Lattice gas on the close-packed bilayer, with a hard core, V₁′, V₂, V₃ and V₃′

The infinite close-packed bilayer consists of the integer points (x, y, z) with z = 0 or 1 and x − y ≡ z mod 3, with metric R² = x² + xy + y² + 2z². Each site has an occupation n = 0 or 1, and H = Σ V nᵢnⱼ, counting each pair once, with couplings labelled by symmetry class. No two particles may form a pair of class 1.

class | R² | example | pairs per site
1 | 3 | (0,0,0) to (1,1,0), Δz = 0 | 3
1′ | 3 | (0,0,0) to (1,0,1), Δz = ±1 | 3/2
2 | 6 | (0,0,0) to (0,2,1) | 3/2
3 | 9 | (0,0,0) to (3,0,0), Δz = 0 | 3
3′ | 9 | (0,0,0) to (2,1,1), Δz = ±1 | 3

Bound the least energy per site E₀ at each density θ from 0 to close packing, for (V₁′, V₂, V₃, V₃′) = (3, 2, 1, −1), (3, 1, 1, 1), (10, 5, 2, 2), (4, 2, 1, 1), (10, 9, 5, 5) and (5, 3, 3, 2).

With spatial averages θ = ⟨n⟩ and P = ⟨nᵢnⱼ⟩, the energy per site is E = (3/2)V₁′P₁′ + (3/2)V₂P₂ + 3V₃P₃ + 3V₃′P₃′. An inequality that holds in every state of a small cluster can be averaged over all the cluster's symmetry images. That makes it a linear constraint on these moments in any configuration, periodic or not. Below, a, b, c, … are the values on a cluster's sites, in order, and brackets give the classes of their pairs. Coexisting domains of two structures attain the chord between their points (θ, E). Kanamori's method proves a chord to be E₀ by writing E minus the chord as a sum of nonnegative terms.

For (3, 2, 1, −1), E = (9/2)P₁′ + 3P₂ + 3P₃ − 3P₃′. A search of periodic cells suggests these structures, with moments (θ, P₁′, P₂, P₃, P₃′):
I: the empty lattice; (0, 0, 0, 0, 0); E = 0
II: particles only where 4x − y ≡ 0, 7 mod 18 (12-site cell); (1/6, 0, 0, 0, 1/12); E = −1/4
III: particles only at (0,0,0), (1,0,1), with periods (2,2,0), (−2,4,0) (8-site cell); (1/4, 1/12, 0, 0, 1/12); E = 1/8
IV: particles only where y ≡ 0 mod 3 (6-site cell); (1/3, 1/9, 1/9, 1/3, 1/9); E = 3/2

On the tetrahedron a (0,0,0), b (1,1,0), c (−1,2,0), d (0,−1,1) [ab, ac, bc excluded; ad in class 1′; bd, cd in 3′], the integer N = a+b+c−d has ⟨N⟩ = 2θ and ⟨N²⟩ = 4θ − 2P₁′ − 4P₃′, so N(N−1) ≥ 0 gives L₁ = θ − P₁′ − 2P₃′ ≥ 0.
Chord I–II is exact, as E + (3/2)θ = (3/2)L₁ + 6P₁′ + 3P₂ + 3P₃ ≥ 0.
On the regular octahedron a (0,0,0), b (1,1,0), c (−1,2,0), d (1,0,1), e (−1,1,1), f (0,2,1) [ab, ac, bc, de, df, ef excluded; ad, ae, bd, bf, ce, cf in 1′; af, be, cd in 2], N = a+b+c+d+e+f has ⟨N⟩ = 6θ and ⟨N²⟩ = 6θ + 12P₁′ + 6P₂, so (N−1)(N−2) ≥ 0 gives L₂ = 1 − 6θ + 6P₁′ + 3P₂ ≥ 0.
Chord II–III is exact, as E − ((9/2)θ − 1) = (3/2)L₁ + L₂ + 3P₃ ≥ 0.
On the rhombus a (2,−1,0), b (0,0,0), c (3,0,0), d (1,1,0) [ab, ac, ad, bd, cd excluded; bc in 3], N = a+b+c+d has ⟨N⟩ = 4θ and ⟨N²⟩ = 4θ + 2P₃, so (N−1)(N−2) ≥ 0 gives L₃ = 1 − 4θ + P₃ ≥ 0.
Chord III–IV is exact, as E − ((33/2)θ − 4) = (3/2)L₁ + L₂ + 3L₃ ≥ 0.
On (0,0,0), (3,0,0) [in class 3], L₄ = ⟨a(1−b)⟩ = θ − P₃ ≥ 0.
Also 1/3 − θ = (1/3)L₃ + (1/3)L₄, so IV is close-packed.

So at chemical potential μ the ground state has θ = 1/6 for −3/2 < μ < 9/2 and θ = 1/4 for 9/2 < μ < 33/2. A linear program at fixed θ also bounds E₀, starting from the range that the one-site moment leaves each term alone (Fréchet's inequalities). The table gives its bound at the θ of II, III and IV as larger clusters are admitted, and the worst gap there, relative to |E| = 3/2 of IV.

θ | 1/6 | 1/4 | 1/3 | gap
each term alone (Fréchet) | −1/2 | −3/4 | −1 | 167%
plus L on ≤ 4 sites | −1/4 | −3/8 | 1/2 | 67%
plus L on ≤ 6 sites | −1/4 | 1/8 | 3/2 | 0

For (3, 1, 1, 1), E = (9/2)P₁′ + (3/2)P₂ + 3P₃ + 3P₃′. The candidates are:
I: θ = 0, E = 0
V: particles only at (1,0,1), with periods (2,2,0), (−2,4,0) (8-site cell); (1/8, 0, 0, 0, 0); E = 0
VI: particles only at (0,0,0), (0,2,1), with periods (2,2,0), (−2,4,0) (8-site cell); (1/4, 0, 1/4, 0, 0); E = 3/8
IV: θ = 1/3, E = 2

Chord I–V is exact, as E = (9/2)P₁′ + (3/2)P₂ + 3P₃ + 3P₃′ ≥ 0.
On a (0,0,0), b (1,1,0), c (−1,2,0), d (0,3,0), e (1,0,1), f (−1,1,1), g (2,1,1), k (0,2,1) [ab, ac, bc, bd, cd, ef, eg, ek, fk, gk excluded; ae, af, be, bg, bk, cf, ck, dk in 1′; ak, bf, ce, dg in 2; ad, fg in 3; ag, cg, de, df in 3′], N = a+b+c+d+e+f+g+k has ⟨N⟩ = 8θ and ⟨N²⟩ = 8θ + 16P₁′ + 8P₂ + 4P₃ + 8P₃′, so (N−1)(N−2) ≥ 0 gives L₅ = 1 − 8θ + 8P₁′ + 4P₂ + 2P₃ + 4P₃′ ≥ 0.
Chord V–VI is exact, as E − (3θ − 3/8) = (3/8)L₅ + (3/2)P₁′ + (9/4)P₃ + (3/2)P₃′ ≥ 0.
On a (0,0,0), b (1,1,0), c (−1,2,0), d (0,−1,1), e (1,0,1) [ab, ac, bc, de excluded; ad, ae, be in 1′; ce in 2; bd, cd in 3′], N = a+b+c+d+e has ⟨N⟩ = 5θ and ⟨N²⟩ = 5θ + 6P₁′ + 2P₂ + 4P₃′, so (N−1)(N−2) ≥ 0 gives L₆ = 1 − 5θ + 3P₁′ + P₂ + 2P₃′ ≥ 0.
Chord VI–IV is exact, as E − ((39/2)θ − 9/2) = 3L₃ + (3/2)L₆ ≥ 0.
So θ = 1/8 for 0 < μ < 3 and θ = 1/4 for 3 < μ < 39/2. At θ = 1/3 the linear program's bound, with Fréchet's inequalities always kept, drops from 2 to 1 without L₃ and 3/2 without L₆. No other single L matters there.

For (10, 5, 2, 2), E = 15P₁′ + (15/2)P₂ + 6P₃ + 6P₃′. The candidates are:
I: θ = 0, E = 0
V: θ = 1/8, E = 0
II: θ = 1/6, E = 1/2
III: θ = 1/4, E = 7/4
VII: particles only at (0,0,0), (3,0,0), (0,3,0), (3,3,0), (1,0,1), (3,2,1), (−1,4,1), with periods (6,0,0), (0,6,0) (24-site cell); (7/24, 1/12, 1/12, 1/6, 1/12); E = 27/8
IV: θ = 1/3, E = 31/6

Chord I–V is exact, as E = 15P₁′ + (15/2)P₂ + 6P₃ + 6P₃′ ≥ 0.
Chord V–II is exact, as E − (12θ − 3/2) = (3/2)L₅ + 3P₁′ + (3/2)P₂ + 3P₃ ≥ 0.
Chord II–III is exact, as E − (15θ − 2) = (1/2)L₂ + (3/2)L₅ + 3P₃ ≥ 0.
On the sites of L₅, N = a+b+c+d+e+f+g+k has ⟨N⟩ = 8θ and ⟨N²⟩ = 8θ + 16P₁′ + 8P₂ + 4P₃ + 8P₃′, so (N−2)(N−3) ≥ 0 gives L₇ = 3 − 16θ + 8P₁′ + 4P₂ + 2P₃ + 4P₃′ ≥ 0.
Chord III–VII is exact, as E − (39θ − 8) = (1/2)L₂ + 3L₃ + (3/2)L₇ ≥ 0.
On a (0,0,0), b (1,1,0), c (−1,2,0), d (1,0,1), e (2,1,1), f (0,2,1) [ab, ac, bc, de, df, ef excluded; ad, bd, be, bf, cf in 1′; af, cd in 2; ae, ce in 3′], N = a+b+c+d+e+f has ⟨N⟩ = 6θ and ⟨N²⟩ = 6θ + 10P₁′ + 4P₂ + 4P₃′, so (N−1)(N−2) ≥ 0 gives L₈ = 1 − 6θ + 5P₁′ + 2P₂ + 2P₃′ ≥ 0.
On a (2,−1,0), b (0,0,0), c (3,0,0), d (1,1,0), e (−1,2,0), f (2,2,0), g (0,3,0), k (1,0,1), add these lines, whose means follow the arrows:
  −(a + b + c + e + f + g) − 2d → −8θ
  −(ak + bk) → −2P₁′
  ae + bc → 2P₃
  fk + gk → 2P₃′
Over 38 allowed states the least sum is −2, so L₉ = 1 − 4θ − P₁′ + P₃ + P₃′ ≥ 0.
Chord VII–IV is exact, as E − (43θ − 55/6) = (7/6)L₂ + 4L₃ + 2L₈ + 2L₉ ≥ 0.
So θ = 1/8 for 0 < μ < 12, θ = 1/6 for 12 < μ < 15, θ = 1/4 for 15 < μ < 39 and θ = 7/24 for 39 < μ < 43. At θ = 1/3 the linear program's bound drops from 31/6 to 9/2 without L₃ and 5 without L₉. No other single L matters there.

For (4, 2, 1, 1), E = 6P₁′ + 3P₂ + 3P₃ + 3P₃′. The candidates are:
I: θ = 0, E = 0
V: θ = 1/8, E = 0
VI: θ = 1/4, E = 3/4
VII: θ = 7/24, E = 3/2
IV: θ = 1/3, E = 7/3

Chord I–V is exact, as E = 6P₁′ + 3P₂ + 3P₃ + 3P₃′ ≥ 0.
Chord V–VI is exact, as E − (6θ − 3/4) = (3/4)L₅ + (3/2)P₃ ≥ 0.
Chord VI–VII is exact, as E − (18θ − 15/4) = (3/2)L₃ + (3/4)L₇ ≥ 0.
Chord VII–IV is exact, as E − (20θ − 13/3) = (1/3)L₂ + 2L₃ + L₈ + L₉ ≥ 0.
So θ = 1/8 for 0 < μ < 6, θ = 1/4 for 6 < μ < 18 and θ = 7/24 for 18 < μ < 20. At θ = 1/3 the linear program's bound drops from 7/3 to 2 without L₃ and 9/4 without L₉. No other single L matters there.

For (10, 9, 5, 5), E = 15P₁′ + (27/2)P₂ + 15P₃ + 15P₃′. The candidates are:
I: θ = 0, E = 0
V: θ = 1/8, E = 0
VIII: particles only where 3x + y − z ≡ 0, 2 mod 10 (20-site cell); (1/5, 1/15, 0, 0, 1/60); E = 5/4
III: θ = 1/4, E = 5/2
VII: θ = 7/24, E = 49/8
IV: θ = 1/3, E = 59/6

Chord I–V is exact, as E = 15P₁′ + (27/2)P₂ + 15P₃ + 15P₃′ ≥ 0.
On a (1,−2,0), b (−1,−1,0), c (2,−1,0), d (0,0,0), e (3,0,0), f (−2,1,0), g (1,1,0), k (−1,2,0), l (2,2,0), m (−3,3,0), o (0,3,0), p (−2,4,0), r (0,−1,1), s (1,0,1), t (−1,1,1), u (2,1,1), v (0,2,1), w (−2,3,1), add:
  −4(r + u + w) − 6(d + g + k) − 8(c + f + o) − 12(s + t + v) → −90θ
  8(cs + ft + ov) + 6(ds + dt + gs + gv + kt + kv) + 4(dr + gu + kw) → 72P₁′
  6(dv + gt + ks) + 4(cr + cu + fr + fw + ou + ow) + 3(as + bt + es + lv + mt + pv) → 60P₂
  6(af + bc + cl + eo + fp + mo) + 4(rv + sw + tu) + 2(ck + do + fg) → 54P₃
  8(ct + cv + fs + fv + os + ot) + 6(at + bs + ev + ls + mv + pt) + 4(du + dw + gr + gw + kr + ku) → 108P₃′
  4(cf + co + fo) + 2(ru + rw + uw) − 6(ae + bm + lp) → 0, in a further class 4, with R² = 12
Over 1,610 allowed states the least sum is −12, so L₁₀ = 2 − 15θ + 12P₁′ + 10P₂ + 9P₃ + 18P₃′ ≥ 0.
Chord V–VIII is not proved: E − ((50/3)θ − 155/72) = (25/24)L₅ + (5/9)L₁₀ + (34/9)P₂ + (95/12)P₃ + (5/6)P₃′ ≥ 0 falls 5/72 short, at moments (1/6, 1/24, 0, 0, 0) for which no structure was found.
On a (2,−1,0), b (0,0,0), c (3,0,0), d (1,1,0), e (1,0,1) [ab, ac, ad, bd, cd excluded; ae, be, de in 1′; ce in 2; bc in 3], N = a+b+c+d−e has ⟨N⟩ = 3θ and ⟨N²⟩ = 5θ − 6P₁′ − 2P₂ + 2P₃, so N(N−1) ≥ 0 gives L₁₁ = θ − 3P₁′ − P₂ + P₃ ≥ 0.
Chord VIII–III is exact, as E − (25θ − 15/4) = (15/4)L₅ + 5L₁₁ + (7/2)P₂ + (5/2)P₃ ≥ 0.
Chord III–VII is exact, as E − (87θ − 77/4) = (7/2)L₂ + (3/2)L₃ + (3/4)L₇ + 12L₉ ≥ 0.
Chord VII–IV is exact, as E − (89θ − 119/6) = (23/6)L₂ + 2L₃ + L₈ + 13L₉ ≥ 0.
So θ = 1/4 for 25 < μ < 87 and θ = 7/24 for 87 < μ < 89. This leaves out the structures next to an unproved chord. At θ = 1/3 the linear program's bound drops from 59/6 to 19/2 without L₃ and 25/3 without L₉. No other single L matters there.

For (5, 3, 3, 2), E = (15/2)P₁′ + (9/2)P₂ + 9P₃ + 6P₃′. The candidates are:
I: θ = 0, E = 0
V: θ = 1/8, E = 0
VIII: θ = 1/5, E = 3/5
VI: θ = 1/4, E = 9/8
VII: θ = 7/24, E = 3
IV: θ = 1/3, E = 5

Chord I–V is exact, as E = (15/2)P₁′ + (9/2)P₂ + 9P₃ + 6P₃′ ≥ 0.
Chord V–VIII is not proved: E − (8θ − 49/48) = (11/16)L₅ + (1/6)L₁₀ + (1/12)P₂ + (49/8)P₃ + (1/4)P₃′ ≥ 0 falls 1/48 short, at moments (1/6, 1/24, 0, 0, 0) for which no structure was found.
Chord VIII–VI is exact, as E − ((21/2)θ − 3/2) = (3/2)L₅ + (3/2)L₁₁ + (9/2)P₃ ≥ 0.
Chord VI–VII is exact, as E − (45θ − 81/8) = (21/4)L₃ + (9/8)L₇ + (3/2)L₉ ≥ 0.
Chord VII–IV is exact, as E − (48θ − 11) = (1/2)L₂ + 6L₃ + (3/2)L₈ + 3L₉ ≥ 0.
So θ = 1/4 for 21/2 < μ < 45 and θ = 7/24 for 45 < μ < 48. This leaves out the structures next to an unproved chord. At θ = 1/3 the linear program's bound drops from 5 to 4 without L₃ and 14/3 without L₉. No other single L matters there.

The searches whose results were kept took 0.6 s, with candidate clusters and inequalities already listed.